Critical couplings of the tail 1/r⁶ + 1/r¹² outside a hard core in two dimensions, from Birman–Schwinger traces

In the continuum in two dimensions, H = −∇² − g v(r) (ħ = 1, mass ½), with v(r) = 1/r⁶ + 1/r¹² outside a hard core at r = 1, where the wavefunction vanishes. Bound states with |m| = 1 appear at couplings g₁ < g₂ < …. Bound the first two from the sums Tₙ = Σⱼ gⱼ⁻ⁿ, then repeat for |m| = 2 and for |m| = 3.

Bounds are rounded outwards (lower ones down, upper ones up). Percentages come from the printed numbers.

At zero energy the decaying radial function is f/r, with f″ − f′/r = −g v f and f(∞) = 1. It fits the core when the Jost function D(g) = f(1) vanishes. In f = Σ(−g)ⁿfₙ, with f₀ = 1, the step from v fₙ to fₙ₊₁ turns r^(−p) into r^(2−p)/((p − 2)p). With D = Σ(−g)ⁿdₙ:

v f₀ = 1/r⁶ + 1/r¹²
f₁ = 1/(24r⁴) + 1/(120r¹⁰)
d₁ = 1/24 + 1/120 = 1/20 = 0.05
v f₁ = 1/(24r¹⁰) + 1/(20r¹⁶) + 1/(120r²²)
f₂ = 1/(1920r⁸) + 1/(4480r¹⁴) + 1/(52800r²⁰)
d₂ = 1/1920 + 1/4480 + 1/52800 = 47/61600 ≈ 0.0007629870
d₃ = 7013/1257984000, d₄ ≈ 2.381793×10⁻⁸, d₅ ≈ 6.669107×10⁻¹¹, d₆ ≈ 1.317716×10⁻¹³

Decimals are shown rounded, and later steps use unrounded values. D is the determinant Π(1 − g/gⱼ) of a positive kernel, so T₁ = d₁, T₂ = d₁T₁ − 2d₂, and so on by Newton's identities:

T₂ = 1/400 − 47/30800 = 3/3080 ≈ 0.00097402597
T₃ = 3/61600 − 47/1232000 + 7013/419328000 = 25163/922521600 ≈ 0.000027276326
T₄ ≈ 1.36381631×10⁻⁶ − 7.4316917×10⁻⁷ + 2.7873963×10⁻⁷ − 9.527170×10⁻⁸ ≈ 8.0411507×10⁻⁷
T₅ ≈ 2.3966823×10⁻⁸, T₆ ≈ 7.1621629×10⁻¹⁰

Positivity means Tₙ^(−1/n) < g₁ < Tₙ₋₁/Tₙ. By Bonferroni's inequalities, the first zero of D cut off at order n is a lower bound for odd n and an upper one for even n. A validated node count gives 33.433469 < g₁ < 33.433470, and brackets give each printed bound's relative error, from the middle of that interval.

n | Tₙ^(−1/n) | Tₙ₋₁/Tₙ | zero at order n
1 | 20.0 (40%) | none | 20.0 (40%)
2 | 32.0 (4.3%) | 51.4 (54%) | none
3 | 33.22 (0.64%) | 35.8 (7.1%) | 31.9 (4.6%)
4 | 33.394 (0.12%) | 33.93 (1.5%) | 33.62 (0.56%)
5 | 33.4254 (0.024%) | 33.56 (0.38%) | 33.421 (0.037%)
6 | 33.4317 (0.0053%) | 33.464 (0.091%) | 33.43407 (0.0018%)

Four traces also define a 2×2 Ritz problem, (T₁ − gT₂)(T₃ − gT₄) = (T₂ − gT₃)², or g² − 347.6308g + 10580.66 = 0. Its roots G₁ ≈ 33.7042 and G₂ ≈ 313.93 give g₁ ≤ 33.71, 1.8 times closer than T₃/T₄, and g₂ ≤ 314. Taking G₂⁻⁴ ≈ 1.03×10⁻¹⁰ out of T₄ raises that trace's bound from 33.3941 to g₁ ≥ 33.3952, which removes 2.8% of its error. Taking G₁⁻² ≈ 0.00088030 out of T₂ gives g₂ ≥ 103, which is 20% below the node count's g₂ ≈ 128.97.

For |m| = 2, the divisor is (p − 2)(p + 2):
v f₀ = 1/r⁶ + 1/r¹²
f₁ = 1/(32r⁴) + 1/(140r¹⁰)
d₁ = 1/32 + 1/140 = 43/1120 ≈ 0.03839286
v f₁ = 1/(32r¹⁰) + 43/(1120r¹⁶) + 1/(140r²²)
f₂ = 1/(3072r⁸) + 43/(282240r¹⁴) + 1/(67200r²⁰)
d₂ = 1/3072 + 43/282240 + 1/67200 = 5563/11289600 ≈ 0.0004927544
d₃ ≈ 3.165621×10⁻⁶, d₄ ≈ 1.220868×10⁻⁸
T₂ = 1849/1254400 − 5563/5644800 = 1103/2257920 ≈ 0.0004885027
T₃ = 47429/2528870400 − 239209/12644352000 + 134731633/14186962944000 ≈ 9.333627×10⁻⁶
T₄ ≈ 3.583446×10⁻⁷ − 2.407118×10⁻⁷ + 1.215372×10⁻⁷ − 4.883472×10⁻⁸ ≈ 1.903353×10⁻⁷
Then g² − 468.7286g + 20418.89 = 0, so 47.87 ≤ g₁ ≤ 48.61 and, from T₂, 123 ≤ g₂ ≤ 421.

For |m| = 3, the divisor is (p − 2)(p + 4):
v f₀ = 1/r⁶ + 1/r¹²
f₁ = 1/(40r⁴) + 1/(160r¹⁰)
d₁ = 1/40 + 1/160 = 1/32 = 0.03125
v f₁ = 1/(40r¹⁰) + 1/(32r¹⁶) + 1/(160r²²)
f₂ = 1/(4480r⁸) + 1/(8960r¹⁴) + 1/(83200r²⁰)
d₂ = 1/4480 + 1/8960 + 1/83200 = 101/291200 ≈ 0.0003468407
v f₂ = 1/(4480r¹⁴) + 3/(8960r²⁰) + 9/(72800r²⁶) + 1/(83200r³²)
f₃ = 1/(967680r¹²) + 1/(1290240r¹⁸) + 1/(5824000r²⁴) + 1/(89856000r³⁰)
d₃ = 1/967680 + 1/1290240 + 1/5824000 + 1/89856000 = 167/83865600 ≈ 1.991281×10⁻⁶
d₄ ≈ 7.006560×10⁻⁹
T₂ = 1/1024 − 101/145600 = 659/2329600 ≈ 0.0002828812
T₃ = 659/74547200 − 101/9318400 + 167/27955200 = 127/31948800 ≈ 3.975110×10⁻⁶
T₄ ≈ 1.242222×10⁻⁷ − 9.811470×10⁻⁸ + 6.222754×10⁻⁸ − 2.802624×10⁻⁸ ≈ 6.030880×10⁻⁸
Then g² − 603.9185g + 35115.29 = 0, so 63.81 ≤ g₁ ≤ 65.2 and, from T₂, 145 ≤ g₂ ≤ 539.

In these two cases node counts give g₁ ≈ 47.979 and 64.022, and g₂ ≈ 159.73 and 192.12, so g₂/g₁ goes from 3.86 to 3.33 and 3.00. Bargmann's 1/T₁ now falls short of g₁ by 46% and 50%, and T₂^(−1/2) by 5.7% and 7.1%. Since 65.2 < 103, the first |m| = 3 level binds before the second |m| = 1 level.